A stack of five layers of electrons

Fermions with the Coulomb interaction fill parallel planes, each with density 1/(πr_s²) and a neutralizing background in that plane, with no tunnelling. In Hartree units, we bound the ground-state energy per particle, ε, for d = 2, 4 and 10.

Layer | Height z | Charge | r_s | Flavours | Principal masses
1 | 0 | −1 | 5 | 2 | 1, 4
2 | d | −1 | 4 | 2 | 2
3 | 2d | −1 | 3 | 2 | 5
4 | 3d | −1 | 8 | 2 | 0.5
5 | 4d | −1 | 3 | 6 | 5, 25

Bounds on ε are rounded outwards (lower ones down, upper ones up). Gaps and the trial's gain come from the printed numbers.

A layer with ν flavours has kinetic energy at least t = 1/(ν m r_s²), and its Fermi sea has the exchange energy −8/(3π√ν r_s), with m the masses' geometric mean and exchange reduced by the ellipse. From above, each layer is independently a sea, a polarized sea or a crystal (a polarized determinant of Gaussians on a triangular lattice). Let x be its share of the particles.

Layer | Share x | t | Exchange | Best state | Kinetic | Potential
1 | 576/4901 | 0.0100 | −0.117 | crystal | 0.0359 | −0.1887
2 | 900/4901 | 0.0156 | −0.150 | crystal | 0.0449 | −0.2358
3 | 1600/4901 | 0.0111 | −0.200 | crystal | 0.0445 | −0.3313
4 | 225/4901 | 0.0156 | −0.0750 | crystal | 0.0394 | −0.1146
5 | 1600/4901 | 0.00166 | −0.111 | crystal | 0.0316 | −0.3377
So Σxt = 0.0089 and ε ≤ −0.250.

From below (Onsager, Lieb–Narnhofer), smear each charge of layer i, and its background, over a ball of radius Rᵢ, and let zᵢⱼ be the layers' distances. By Newton's theorem that can only lower repulsion. The smeared energy is positive, once the self-energies 3x/(5R) are added. A sheet's potential is −2πn|z|, so unsmearing the backgrounds costs xᵢ⟨|zᵢⱼ + h − h′| − zᵢⱼ⟩/r_s,j² for each ordered pair of layers, h and h′ being heights in their balls. Within a layer that's 18xR/(35r_s²). For hollow shells 3/5 and 18/35 become 1/2 and 2/3.

d = 2 | 1 | 2 | 3 | 4 | 5
R | 3.5 | 2.8 | 2.7 | 2.9 | 3
R/r_s | 0.70 | 0.70 | 0.90 | 0.36 | 1.0
self-energy | 0.0201 | 0.0394 | 0.0725 | 0.0095 | 0.0653
own background | 0.0085 | 0.0165 | 0.0504 | 0.0011 | 0.0560
The overlap 2–3 (2.8 + 2.7 > 2) costs 0.0086, 1–2 (3.5 + 2.8 > 2) costs 0.0049, 4–5 (2.9 + 3 > 2) costs 0.0027, 3–4 (2.7 + 2.9 > 2) costs 0.0023 and 3–5 (2.7 + 3 > 4) costs 0.0005. The remaining overlaps 1–3, 1–4 and 2–4 together cost 0.0005. So ε ≥ 0.0089 − 0.2068 − 0.1325 − 0.0195, which certifies −0.350.

d = 4 | 1 | 2 | 3 | 4 | 5
R | 4.4 | 3.6 | 3.1 | 4.2 | 3.2
R/r_s | 0.88 | 0.90 | 1.0 | 0.53 | 1.1
self-energy | 0.0160 | 0.0306 | 0.0632 | 0.0066 | 0.0612
own background | 0.0106 | 0.0212 | 0.0578 | 0.0015 | 0.0597
The overlap 1–2 (4.4 + 3.6 > 4) costs 0.0015, 2–3 (3.6 + 3.1 > 4) costs 0.0013, 4–5 (4.2 + 3.2 > 4) costs 0.0007 and 3–4 (3.1 + 4.2 > 4) costs 0.0006. So ε ≥ 0.0089 − 0.1776 − 0.1508 − 0.0041, which certifies −0.324.

d = 10 | 1 | 2 | 3 | 4 | 5
R | 5.4 | 4.3 | 3.2 | 8.4 | 3.2
R/r_s | 1.1 | 1.1 | 1.1 | 1.1 | 1.1
self-energy | 0.0131 | 0.0256 | 0.0612 | 0.0033 | 0.0612
own background | 0.0131 | 0.0254 | 0.0597 | 0.0031 | 0.0597
The overlaps 3–4 and 4–5 together cost less than 0.0001. So ε ≥ 0.0089 − 0.1644 − 0.1610 − 0.0001, which certifies −0.317.

ε ≥ | d = 2 | d = 4 | d = 10
equal shells | −0.367 (R = 2.3) | −0.340 (R = 2.7) | −0.337 (R = 2.9)
unequal shells | −0.366 | −0.337 | −0.330
unequal balls | −0.350 | −0.324 | −0.317
best gap/0.259, the trial's gain over Σxt | 39% | 29% | 26%